Exactly solvable pieces for the spin-1/2 Heisenberg model on a 1/6-depleted simple cubic lattice, J = (1/3, 1, 1)

Spins 1/2 sit on an infinite simple cubic lattice with 1/6 of its sites removed. Its 3D cell has five sites (A1, A2, B1, B2, C), and B2(1,0,0) is B2 shifted by (1,0,0) cells. Each cell's twelve bonds form three symmetry classes:
class 1, J₁ = 1/3: A1–B2, A1–B2(1,0,0), A2–B1, A2–B1(−1,0,0) (making chains)
class 2, J₂ = 1: A1–C, A1–C(−1,0,0), A2–C(0,0,−1), A2–C(−1,0,−1) (making one-dimensional strands)
class 3, J₃ = 1: A1–B1, A1–B1(0,−1,0), A2–B2, A2–B2(0,1,0) (making chains)
H = Σ J Sᵢ·Sⱼ counts each bond once, with ħ = 1. Bound the ground-state energy per site, e.

Decimal bounds are rounded outwards (lower ones down, upper ones up). Gaps and percentages come from the printed numbers.

Let cₖ be the mean of ⟨S·S⟩ over class k. The classes have 4/5, 4/5 and 4/5 bonds per site, so e = (4/15)c₁ + (4/5)c₂ + (4/5)c₃. An operator inequality on a small piece, averaged over its symmetry copies, constrains c₁, c₂ and c₃ in any state. Minimizing e under such constraints gives a lower bound. A piece's sites are numbered as listed, and a sum of spins shares its letter with its quantum number.

Single bonds allow −3/4 ≤ c₁, c₂, c₃ ≤ 1/4, so e ≥ −7/5, with the optimum c = (−3/4, −3/4, −3/4).

Stars.
(a) On the four-arm star {A1, B1, C, B1(0,−1,0), C(−1,0,0)}, K = S₂+S₃+S₄+S₅ and T = S₁+K give S₁·K = (1/2)T(T+1) − (1/2)K(K+1) − 3/8, with minimum −3/2 at (K, T) = (2, 3/2) (next −1 at (1, 1/2), then 0 at (0, 1/2)). Its bonds 1–3, 1–5 (class 2) and 1–2, 1–4 (class 3) give 2c₂ + 2c₃ ≥ −3/2, which the last optimum's −3 violates.
(b) On the six-arm star {A1, B1, B2, C, B1(0,−1,0), B2(1,0,0), C(−1,0,0)}, K = S₂+…+S₇ and T = S₁+K give S₁·K = (1/2)T(T+1) − (1/2)K(K+1) − 3/8, with minimum −2 at (K, T) = (3, 5/2) (next −3/2 at (2, 3/2), then −1 at (1, 1/2)). Its bonds 1–3, 1–6 (class 1), 1–4, 1–7 (class 2) and 1–2, 1–5 (class 3) give 2c₁ + 2c₂ + 2c₃ ≥ −2, which the last optimum's −9/2 violates.
By (a) and (b), e = (4/15)(2c₂ + 2c₃) + (2/15)(2c₁ + 2c₂ + 2c₃) ≥ −2/5 − 4/15 = −2/3, now at c = (−1/4, −1/4, −1/2).

Complete multipartite pieces.
(c) On the square {A1, A2, B1, B2} (opposite corners first), K = S₁+S₂, L = S₃+S₄ and T = K+L give K·L = (1/2)T(T+1) − (1/2)L(L+1) − (1/2)K(K+1), with minimum −2 at (K, L, T) = (1, 1, 0) (next −1 at (1, 1, 1)). Its bonds 1–4, 2–3 (class 1) and 1–3, 2–4 (class 3) give 2c₁ + 2c₃ ≥ −2, which the last optimum's −3/2 satisfies.
They gain nothing, as c = (−1/4, −1/4, −1/2) still satisfies all 3 inequalities kept for these pieces. The others are 2c₁ + 2c₂ ≥ −2, from equal weights on the square {A1, A1(1,0,0), C, B2(1,0,0)} (opposite corners first); and 4c₂ ≥ −2, from equal weights on the square {A1, A2(0,0,1), C, C(−1,0,0)} (opposite corners first).

Trial states give upper bounds.
Put B1, B2 and C down and A1 and A2 up in every cell. Then 4 of 4, 4 of 4 and 4 of 4 bonds are antiparallel, so c = (−1/4, −1/4, −1/4) and e ≤ −7/15 < −0.4666.
On each antiparallel bond of class 2 or 3, with i up and j down, now apply exp(−2iθ SˣᵢSʸⱼ), and write s = sin θ, u = cos θ. These gates commute, and a partner of spin S shortens a site's mean spin by u^(2S). Summing 2S over a site's partners gives m = 4 (A1, A2, C) and 2 (B1, B2). With g = uᵐ⁻¹, a gated bond's ⟨S·S⟩ is multiplied by gᵢgⱼ + s(gᵢ + gⱼ), and any other's by u^(2S) for each partner that its ends don't share:
  c₁ = −(1/4)u⁶
  c₂ = −(1/4)u⁶ − (1/2)su³
  c₃ = −(1/4)u⁴ − (1/4)su − (1/4)su³
At s = 0.27, c ≈ (−0.19921, −0.31972, −0.34013) and e ≤ −0.5810.

Each row keeps the pieces above it, except in the last column. Gaps run from the exact fractions above to the −0.5810 of the gated state, relative to its magnitude.
pieces added | inequalities kept for these pieces (the strongest for each left side) | e ≥ | gap | e ≥ from these and single bonds
single bonds | 6 | −1.4000 | 141% | −1.4000
stars | 16 | −0.6667 | 15% | −0.6667
complete multipartite pieces | 3 | −0.6667 | 15% | −1.0667
The last column also rests on:
  for complete multipartite pieces, e = (8/15)c₃ + (2/15)(2c₁ + 2c₃) + (1/5)(4c₂) ≥ −2/5 − 4/15 − 2/5 = −16/15
Of the inequalities kept in all rows together, 14 aren't printed above, as no bound in the table needs them.

So −0.6667 ≤ e ≤ −0.5810. The gated state leaves slack 0.1803 in (a) and 0.2819 in (b). Multiplied by 4/15 and 2/15, that is 56% and 44% of the gap of 0.0857. With e ≤ −0.5810, single bonds and the lettered inequalities force −0.411 ≤ c₁ ≤ 0.072; c₂ ≤ 0.108; c₃ ≤ 0.161.

Varying J₁ alone also uses:
  2c₁ + 2c₃ ≥ −3/2, from equal weights on the four-arm star {A1, B1, B2, B1(0,−1,0), B2(1,0,0)}
  2c₁ + 2c₂ ≥ −3/2, from equal weights on the four-arm star {A1, B2, C, B2(1,0,0), C(−1,0,0)}
The bound is then a broken line:
J₁ | optimal c | e ≥
0 to 1 | (−1/4, −1/4, −1/2) | −3/5 − (1/5)J₁
1 to 2 | (−1/2, −1/4, −1/4) | −2/5 − (2/5)J₁